A ladder of bounds on the lowest ¹A′, ³A′ and ³A″ levels of BeHeH⁵⁺ (equilateral triangle, R = 1 bohr)

Two electrons move in the continuum around fixed nuclei: Be, He and H form an equilateral triangle of side R, where R = 1. In atomic units Ĥ = h₁ + h₂ + 1/r₁₂, with h = −∇²/2 − 4/r_Be − 2/r_He − 1/r_H. Energies omit the nuclear repulsion, 2/1 + 4/1 + 8/1 = 14. The point group is Cs, with Be at (0.38, 0, 0), He at (−0.57, 0.33, 0) and H at (−0.38, −0.65, 0). In each of the sectors ¹A′ (totally symmetric), ³A′ and ³A″ (transforming like z), the levels are E₀ ≤ E₁ ≤ …, with each multiplet counted once. Enclose E₀.

Bounds are rounded outwards (lower ones and ρ down, upper ones up). Percentage gaps come from the printed numbers.

The simplest bound unites the centres. With the hydrogen-like g_A = −∇²/2 − 7/r_A, h = (4/7)g_Be + (2/7)g_He + (1/7)g_H, so dropping the repulsion and filling each g's shells gives at least −49 for singlets (1s²) and −30.625 for triplets (1s 2s). The states of h below −1.14 are counted by the eigenvalues above 1 of its Birman–Schwinger kernel. Expanding that in 1950 Sturmians, with a bound on the rest, shows that eigenvalue number 31 is at most 0.964, so there are only 30: 20×a′ + 10×a″. Gaussian orbitals |i⟩ approximate those, and 6×a′ + 3×a″ more allow for correlation. Bounds on their residuals prove h ≥ Σ eᵢ|i⟩⟨i| − 1.14(1 − P), where P projects on all 39. These are the main ones used below, with their radius about the centre of charge, their mean inverse distance from each kind of centre (which shows where they sit) and their e:

orbital | √⟨r²⟩ | ⟨1/r_Be⟩ | ⟨1/r_He⟩ | ⟨1/r_H⟩ | e
1a′ | 0.548 | 3.93 | 1.07 | 1.04 | −11.083
2a′ | 0.850 | 1.33 | 2.24 | 1.16 | −6.449
3a′ | 1.03 | 1.15 | 1.04 | 1.50 | −4.903
1a″ | 1.09 | 1.17 | 0.93 | 0.88 | −4.444
4a′ | 1.5 | 1.14 | 0.67 | 0.67 | −3.813
5a′ | 1.4 | 0.95 | 1.03 | 0.83 | −3.072
2a″ | 1.7 | 0.75 | 0.77 | 0.66 | −2.676
3a″ | 1.8 | 0.67 | 0.63 | 0.69 | −2.498
4a″ | 2.4 | 0.59 | 0.52 | 0.50 | −2.203

¹A′ has 26·27/2 (a′⊗a′) + 13·14/2 (a″⊗a″) = 442 configurations. ³A′ has 26·25/2 (a′⊗a′) + 13·12/2 (a″⊗a″) = 403 configurations. ³A″ has 26·13 (a′⊗a″) = 338 configurations. Without repulsion a configuration has its bare energy, the sum of its e. A state with an electron outside P is only known to lie above −11.083 − 1.14 = −12.223, a ceiling on every bound from these orbitals. Bazley's projection restores part of the repulsion: by Cauchy–Schwarz, 1/r₁₂ is at least the operator that is (Q r₁₂ Q)⁻¹ on a set Q of configurations and 0 elsewhere, so that replacement lowers every level.

Alone in Q, a configuration is lifted by 1/⟨r₁₂⟩, which is less than its true ⟨1/r₁₂⟩, while the others stay at their bare energies. The lowest few are:

sector | configuration | bare | ⟨r₁₂⟩ | bare + 1/⟨r₁₂⟩ | ⟨1/r₁₂⟩
¹A′ | (1a′)² | −11.083 − 11.083 = −22.166 | 0.5599 | −20.38 | 2.45
¹A′ | 1a′ 2a′ | −11.083 − 6.449 = −17.532 | 0.9995 | −16.53 | 1.35
¹A′ | 1a′ 3a′ | −11.083 − 4.903 = −15.986 | 1.052 | −15.04 | 1.22
¹A′ | 1a′ 4a′ | −11.083 − 3.813 = −14.896 | 1.285 | −14.12 | 1.09
³A′ | 1a′ 2a′ | −11.083 − 6.449 = −17.532 | 1.111 | −16.63 | 1.03
³A′ | 1a′ 3a′ | −11.083 − 4.903 = −15.986 | 1.139 | −15.11 | 1.03
³A′ | 1a′ 4a′ | −11.083 − 3.813 = −14.896 | 1.324 | −14.14 | 0.895
³A′ | 1a′ 5a′ | −11.083 − 3.072 = −14.155 | 1.414 | −13.45 | 0.859
³A″ | 1a′ 1a″ | −11.083 − 4.444 = −15.527 | 1.143 | −14.65 | 1.04
³A″ | 1a′ 2a″ | −11.083 − 2.676 = −13.759 | 1.664 | −13.16 | 0.720
³A″ | 1a′ 3a″ | −11.083 − 2.498 = −13.581 | 1.752 | −13.01 | 0.663
³A″ | 1a′ 4a″ | −11.083 − 2.203 = −13.286 | 2.236 | −12.84 | 0.559

With Q made of all configurations of the lowest orbitals (23 s in all), each sector's first two levels are bounded as follows:

orbitals | size of Q in ¹A′ | E₀ ≥ | E₁ ≥ | size of Q in ³A′ | E₀ ≥ | E₁ ≥ | size of Q in ³A″ | E₀ ≥ | E₁ ≥
1 | 1 | −20.381 | −17.532 | 0 | −17.532 | −15.986 | 0 | −15.527 | −13.759
2 | 3 | −20.331 | −16.475 | 1 | −16.633 | −15.986 | 0 | −15.527 | −13.759
3 | 6 | −20.325 | −16.471 | 3 | −16.633 | −15.107 | 0 | −15.527 | −13.759
4 | 7 | −20.321 | −16.470 | 3 | −16.633 | −15.107 | 3 | −14.651 | −13.759
6 | 16 | −20.281 | −16.451 | 10 | −16.613 | −15.097 | 5 | −14.643 | −13.759
9 | 31 | −20.269 | −16.421 | 22 | −16.598 | −15.089 | 14 | −14.634 | −13.581
13 | 55 | −20.265 | −16.419 | 42 | −16.597 | −15.068 | 36 | −14.610 | −13.144
30 | 265 | −20.245 | −16.404 | 235 | −16.587 | −15.057 | 200 | −14.599 | −13.123
34 | 342 | −20.222 | −16.376 | 308 | −16.573 | −15.051 | 253 | −14.595 | −13.102
39 | 442 | −20.067 | −16.303 | 403 | −16.543 | −15.014 | 338 | −14.554 | −13.096

For a normalized ψ of K symmetrized correlated Gaussians, λ = ⟨Ĥ⟩ is an upper bound and r = (Ĥ − λ)ψ is the residual. If λ < ρ ≤ E₁, then (Ĥ − E₀)(Ĥ − ρ) ≥ 0, which gives Temple's E₀ ≥ λ − ‖r‖²/(ρ − λ). Even with half its kinetic energy, h is certified to stay above −21. So with T the electrons' kinetic energy and any s > 0, Ĥ + c ≥ (T + s)/2 for c = 42 + s/2. Dividing the product by Ĥ + c discounts the residual's short wavelengths, and gives the weighted bound E₀ ≥ λ − μ(ρ + c)/(ρ − λ) for a certified μ ≥ 2⟨r|(T + s)⁻¹|r⟩. Both norms are rounded up far enough to cover the rounding of λ.

¹A′ has ρ = −16.303, s = 10 and c = 47:

K | λ | ‖r‖² | μ | Temple's bound | weighted bound | seconds
4 | −19.731 | 74.8 | 0.234 | −41.6 | −21.827 | 0.2
8 | −19.830 | 43.6 | 0.0746 | −32.2 | −20.480 | 0.5
16 | −19.863 | 25.7 | 0.0180 | −27.09 | −20.019 | 1
32 | −19.8697 | 11.8 | 0.00270 | −23.18 | −19.8930 | 2.0
64 | −19.87074 | 5.42 | 0.000338 | −21.39 | −19.87365 | 4.8
128 | −19.870860 | 2.14 | 3.63×10⁻⁵ | −20.471 | −19.871173 | 14
256 | −19.8708726 | 1.03 | 4.64×10⁻⁶ | −20.160 | −19.8709126 | 44

In the last row ρ − λ = 3.5678726, so the weighted bound subtracts 4.64×10⁻⁶·30.697/3.5678726 ≤ 0.0000400.

³A′ has ρ = −15.014, s = 10 and c = 47:

K | λ | ‖r‖² | μ | Temple's bound | weighted bound | seconds
4 | −16.312 | 61.0 | 0.283 | −63.4 | −23.286 | 0.1
8 | −16.435 | 40.5 | 0.135 | −45.0 | −19.474 | 0.3
16 | −16.499 | 21.4 | 0.0356 | −31.0 | −17.266 | 0.7
32 | −16.515 | 12.7 | 0.00682 | −24.98 | −16.661 | 1.4
64 | −16.5178 | 5.99 | 0.000940 | −20.51 | −16.5378 | 3.3
128 | −16.51819 | 2.51 | 0.000109 | −18.19 | −16.52051 | 11
256 | −16.518231 | 1.08 | 1.77×10⁻⁵ | −17.237 | −16.518608 | 46

In the last row ρ − λ = 1.504231, so the weighted bound subtracts 1.77×10⁻⁵·31.986/1.504231 ≤ 0.000377.

³A″ has ρ = −13.096, s = 10 and c = 47:

K | λ | ‖r‖² | μ | Temple's bound | weighted bound | seconds
4 | −14.419 | 50.0 | 0.180 | −52.3 | −19.032 | 0.2
8 | −14.494 | 29.2 | 0.0503 | −35.4 | −15.714 | 0.5
16 | −14.522 | 16.5 | 0.0138 | −26.1 | −14.851 | 1.1
32 | −14.5294 | 9.09 | 0.00293 | −20.88 | −14.5988 | 2.7
64 | −14.5306 | 3.37 | 0.000540 | −16.88 | −14.5434 | 6.3
128 | −14.53078 | 1.42 | 0.000111 | −15.521 | −14.53341 | 19
256 | −14.530823 | 1.16 | 2.89×10⁻⁵ | −15.340 | −14.531506 | 67

In the last row ρ − λ = 1.434823, so the weighted bound subtracts 2.89×10⁻⁵·33.904/1.434823 ≤ 0.000683.

Here are the lower bounds together. In brackets is each one's gap to the best upper bound, relative to the ionization energy (the ion's ground energy, from a separate trial function, less this level's upper bound: −11.076 + 19.870 = 8.794 for ¹A′, −11.076 + 16.518 = 5.442 for ³A′, −11.076 + 14.530 = 3.454 for ³A″).

method | ¹A′ | ³A′ | ³A″
united centres | −49 (331%) | −30.625 (259%) | −30.625 (466%)
bare | −22.166 (26%) | −17.532 (19%) | −15.527 (29%)
Bazley, one configuration | −20.381 (5.8%) | −16.633 (2.1%) | −14.652 (3.5%)
Bazley, 39 orbitals | −20.067 (2.2%) | −16.543 (0.46%) | −14.554 (0.67%)
Temple | −20.160 (3.3%) | −17.237 (13%) | −15.340 (23%)
weighted | −19.8709126 (0.00045%) | −16.518608 (0.0069%) | −14.531506 (0.020%)
E₀ ∈ | [−19.8709126, −19.8708726] | [−16.518608, −16.518231] | [−14.531506, −14.530823]

³A′ − ¹A′ is in [3.3522646, 3.3526816], and the first row whose bound on ³A′ proves that order is "bare". ³A″ − ¹A′ is in [5.3393666, 5.3400896], and the first row whose bound on ³A″ proves that order is "bare". Adding 14 for the centres puts ¹A′ above −5.871, at least 7.726 above separated ground-state Be²⁺ + He²⁺ + H⁺ (at most −(4 − 5/16)² ≤ −13.597, by a screened 1s² trial function). Adding 14 for the centres puts ³A′ above −2.519, at least 7.481 above separated ground-state Be³⁺ + He⁺ + H⁺ (−8 − 2 = −10). The lowest triplet is ³A′, as the same methods give ³A″ ≥ −14.531506. The last trial functions have these means, which are not bounds (Σ runs over the electrons, and equivalent centres are averaged):

state | kinetic energy | r₁₂ | 1/r₁₂ | Σ1/r_Be | Σ1/r_He | Σ1/r_H
¹A′ | 13.238 | 0.642 | 2.115 | 7.163 | 2.230 | 2.112
³A′ | 11.902 | 1.16 | 0.978 | 5.164 | 3.284 | 2.173
³A″ | 10.066 | 1.26 | 0.940 | 4.926 | 1.973 | 1.887